Random pinning in a harmonic square lattice: the zero-point energy

Atoms of mass 1 on the infinite square lattice have one displacement x each. A site has 4 neighbours. A bond costs ½K(x_i − x_j)², with K = 1, and each site has a tether x². Independently, with probability 1/2, each tether has its stiffness multiplied by 16.
Bound the quantum ground-state energy per atom, e, with ħ = 1.

Bounds and ranges, including those in percent, are rounded outwards (lower ends down, upper ends up). Gaps and other percentages come from the printed bounds.

Let ξ = 1 or 16 be the factor on a tether's stiffness, so that ξ_k = ⟨ξᵏ⟩ = 17/2, 257/2, 4097/2, 65537/2. With D the force-constant matrix in mass-weighted coordinates, e = ½ tr √D per atom. This is 1.206126 to 1.206127 if every ξ = 1, and 2.998840 to 2.998841 if every ξ = 16. It is jointly concave in the ξ's and, as a trace norm, jointly convex in their square roots. By Jensen's inequality, the uniform crystal with ξ = 17/2 gives e ≤ 2.289, and that with ξ = 25/4 = ⟨√ξ⟩² gives e ≥ 2.027. Raising one ξ lowers D^(−1/2), and with it the slope of e in any other, so e is also concave in the probability. Two pure domains thus give e ≥ 1/2 × 1.206126 + 1/2 × 2.998840 ≥ 2.102.

At most μ₀ = 1 mode per atom can have ω > 0. The moments μ_k = tr Dᵏ per atom are sums over closed walks on the atoms. Staying has the weight (4 + 2ξ)/m, and stepping along a bond −K/m. Using one tether j times brings a factor ξ_j:
μ₁ = 4 + 2ξ₁ = 21
μ₂ = 20 + 16ξ₁ + 4ξ₂ = 670
μ₃ = 112 + 120ξ₁ + 48ξ₂ + 8ξ₃ = 23688
μ₄ = 676 + 896ξ₁ + 448ξ₂ + 32ξ₁² + 128ξ₃ + 16ξ₄ = 854676

Now 2e sums ω over the modes, and μ_k sums ω²ᵏ. By Hölder's inequality, e ≤ ½√(μ₀μ₁) ≤ 2.2913 and e ≥ ½√(μ₁³/μ₂) ≥ 1.8589. Polynomials that are nonnegative for ω ≥ 0 and have no odd power beyond ω, summed over the modes, do better:
(ω − 2)²(ω − 6)²(ω² + 16ω + 76) = ω⁶ − 92ω⁴ + 3760ω² − 12288ω + 10944 ≥ 0, so 24576e ≤ 10944μ₀ + 3760μ₁ − 92μ₂ + μ₃, or e ≤ 2.1140.
ω(ω − 3)²(ω − 6)²(11ω³ + 198ω² + 1251ω + 2916) = 11ω⁸ − 1026ω⁶ + 33291ω⁴ − 539460ω² + 944784ω ≥ 0, so 1889568e ≥ 539460μ₁ − 33291μ₂ + 1026μ₃ − 11μ₄, or e ≥ 2.0777.

Such polynomials with n double roots need the moments up to μ_2n, and the best roots are Gauss nodes. The moments are exact, from an expansion in the fluctuations of ξ with the listed number of terms.
n | μ_2n/μ_(2n−1) | terms | e ≥ | e ≤ | gap/upper bound | seconds from n − 1 to n
2 | 36.1 | 22 | 2.0890 | 2.1084 | 0.92% | 0.003
3 | 36.3 | 70 | 2.1002 | 2.1066 | 0.30% | 0.003
4 | 36.4 | 210 | 2.10491 | 2.10561 | 0.033% | 0.005
5 | 36.6 | 610 | 2.105322 | 2.105577 | 0.012% | 0.007
6 | 36.7 | 1732 | 2.105523 | 2.105555 | 0.0015% | 0.02
8 | 36.9 | 13370 | 2.105551 | 2.105553 | 0.000095% | 0.09
In all, 2.105551 ≤ e ≤ 2.105553.

The random mixture lies 0.145% to 0.147% above two pure domains. At other probabilities, with n = 12:
probability | μ₁ | μ₂ | e ≥ | e ≤ | excess over domains
0.1 | 9 | 166 | 1.386562 | 1.386563 | 0.083% to 0.085%
0.25 | 13.5 | 355 | 1.656680 | 1.656681 | 0.143% to 0.144%
0.75 | 28.5 | 985 | 2.552901 | 2.552902 | 0.087% to 0.088%
0.9 | 33 | 1174 | 2.820627 | 2.820628 | 0.037% to 0.038%